The spinless Salpeter equation for two quarks of mass 5 GeV in a string-breaking potential

In the continuum in three dimensions (ħ = c = 1, r in GeV⁻¹), H = 2√(p² + 25) + V(r), with V = −0.5/r + 2(1 − e^(−0.1r)). Bound the lowest level E for ℓ = 0, 1 and 3. Gaps are relative to the binding energy below 12.

Bounds are rounded outwards (lower ones down, upper ones up). Gaps and other percentages come from the printed numbers.

Two local substitutes for the root give lower bounds. One is Herbst's inequality, which in the sector ℓ is |p| ≥ C/r with C = 2Γ(ℓ/2 + 1)²/Γ(ℓ/2 + ½)². It's applied after √(p² + 25) ≥ s|p| + 5√(1 − s²) for any s in [0, 1]. The other uses that the square root is operator monotone: for any φ(r), 25 + p² ≥ M = 25 + φ′ + (2ℓ + 2)φ/r − φ², so H ≥ V + 2√M if M ≥ 0. From above, the root lies below each tangent (25 + p² + μ²)/(2μ), which gives a Schrödinger operator, and Ritz's method can take it exactly in momentum space. All bounds are proved in interval arithmetic. Brackets show the gap to the best bound on the other side.

For ℓ = 0, where the binding energy is about 2.15 (uncertified):
- With C = 2/π and s = 0.41, V + 0.82C/r ≥ 0.131, with its minimum at r ≈ 0.34, and the mass adds about 9.121, so E ≥ 9.25 (28%).
- φ = 0.5/r gives M = 0.25/r² + 25 and E ≥ 8.69 (54%), tightest at r ≈ 0.17.
- φ = 0.15/r + 1.6r/(0.1 + r) gives M = 0.1275/r² + 25 + 4.32/(0.1 + r) − 1.6r/(0.1 + r)² − 2.56r²/(0.1 + r)² and E ≥ 9.803 (2.1%), tightest at r ≈ 0.73.
- φ = 0.146/r + 1.81r/(0.1 + r) − 0.94r e^(−2r) gives M = 0.124684/r² + 25 + 4.90148/(0.1 + r) − 1.81r/(0.1 + r)² − 3.2761r²/(0.1 + r)² − 2.54552e^(−2r) + 1.88r e^(−2r) + 3.4028r²e^(−2r)/(0.1 + r) − 0.8836r²e^(−4r) and E ≥ 9.826 (0.99%), tightest at r ≈ 0.47 and 1.2.
- The best φ solves a Klein–Gordon problem: a validated node count shows 25 + p² ≥ max(9.8375 − V, 0)²/4, so E ≥ 9.8375 (0.45%).
- The nonrelativistic tangent μ = 5 adds 10 to the level of p²/5 + V, at most −0.11665, so E ≤ 9.8834 (2.1%).
- The tangent μ = 5.24 adds about 10.01099 to the level of p²/5.24 + V, at most −0.13862, so E ≤ 9.8724 (1.6%).
- The radial function e^(−1.7r) has ⟨V⟩ = −117207/171500 ≈ −0.68342 and ⟨p²⟩ = 2.89, so Jensen's inequality would put its kinetic term below 10.56220. Its momentum density, ∝ p²/(p² + 2.89)⁴, gives about 10.53359, so E ≤ 9.8502 (0.59%).
- Polynomials of 4, 6 and 8 terms times e^(−5r) give E ≤ 9.8871, 9.8506 and 9.8472 (1.0 s).
So 9.8375 ≤ E ≤ 9.8472, a gap of 0.45%. The last Ritz step gained 35% of that.

For ℓ = 1, where the binding energy is about 1.66 (uncertified):
- With C = π/2 and s = 0.25, V + 0.5C/r ≥ 0.463, with its minimum at r ≈ 1.3, and the mass adds about 9.682, so E ≥ 10.14 (12%).
- φ = 1.5/r gives M = 2.25/r² + 25 and E ≥ 10.11 (14%), tightest at r ≈ 1.2.
- φ = 0.3/r + 2.286r/(2 + r) gives M = 0.81/r² + 25 + 10.0584/(2 + r) − 2.286r/(2 + r)² − 5.225796r²/(2 + r)² and E ≥ 10.3348 (0.28%), tightest at r ≈ 0.91 and 2.1.
- φ = 0.16/r + 2.37r/(2 + r) + 0.644r e^(−2r) gives M = 0.4544/r² + 25 + 11.0916/(2 + r) − 2.37r/(2 + r)² − 5.6169r²/(2 + r)² + 3.01392e^(−2r) − 1.288r e^(−2r) − 3.05256r²e^(−2r)/(2 + r) − 0.414736r²e^(−4r) and E ≥ 10.3375 (0.11%), tightest at r ≈ 0.53 and 2.0.
- The best φ gives E ≥ 10.33928 (0.0068%).
- The nonrelativistic tangent μ = 5 adds 10 to the level of p²/5 + V, at most 0.347455, so E ≤ 10.34746 (0.49%).
- The tangent μ = 5.16 adds about 10.004961 to the level of p²/5.16 + V, at most 0.337723, so E ≤ 10.34269 (0.21%).
- The radial function r e^(−1.3r) has ⟨V⟩ ≈ 0.018933 and ⟨p²⟩ = 1.69, so Jensen's inequality would put its kinetic term below 10.332474. Its momentum density, ∝ p⁴/(p² + 1.69)⁶, gives about 10.326662, so E ≤ 10.34560 (0.38%).
- Polynomials of 4, 6 and 8 terms times r e^(−2.5r) give E ≤ 10.3396546, 10.3393938 and 10.3393936 (1.3 s).
So 10.33928 ≤ E ≤ 10.3393936, a gap of 0.0068%. The last Ritz step gained 0.18% of that.

For ℓ = 3, where the binding energy is about 1.26 (uncertified):
- With C = 9π/8 and s = 0.25, V + 0.5C/r ≥ 0.94, with its minimum at r ≈ 2.9, and the mass adds about 9.682, so E ≥ 10.62 (9.2%).
- φ = 4/r gives M = 12/r² + 25 and E ≥ 10.61 (10%), tightest at r ≈ 2.8.
- φ = 0.5/r + 0.4696r e^(−0.1r) gives M = 3.25/r² + 25 + 3.7568e^(−0.1r) − 0.04696r e^(−0.1r) − 0.22052416r²e^(−0.2r) and E ≥ 10.7339 (0.14%), tightest at r ≈ 2.5 and 4.6.
- φ = 0.5/r + 0.4678r e^(−0.1r) − 1.53e^(−2r) gives M = 3.25/r² + 25 + 3.7424e^(−0.1r) − 0.04678r e^(−0.1r) − 0.21883684r²e^(−0.2r) − 10.71e^(−2r)/r + 3.06e^(−2r) + 1.431468r e^(−2.1r) − 2.3409e^(−4r) and E ≥ 10.73512 (0.043%), tightest at r ≈ 2.5 and 4.3.
- The best φ gives E ≥ 10.735642 (0.0015%).
- The nonrelativistic tangent μ = 5 adds 10 to the level of p²/5 + V, at most 0.7422380, so E ≤ 10.742238 (0.52%).
- The tangent μ = 5.16 adds about 10.0049612 to the level of p²/5.16 + V, at most 0.7322320, so E ≤ 10.737194 (0.12%).
- The radial function r³ e^(−1.3r) has ⟨V⟩ ≈ 0.4134795 and ⟨p²⟩ = 1.69, so Jensen's inequality would put its kinetic term below 10.3324731. Its momentum density, ∝ p⁸/(p² + 1.69)¹⁰, gives about 10.3296947, so E ≤ 10.743175 (0.60%).
- Polynomials of 4, 6 and 8 terms times r³ e^(−2.5r) give E ≤ 10.7387827, 10.7356623 and 10.7356611 (1.5 s).
So 10.735642 ≤ E ≤ 10.7356611, a gap of 0.0015%. The last Ritz step gained 6.3% of that.

The step from ℓ = 0 to ℓ = 1 is therefore between 0.4920 and 0.5019 GeV.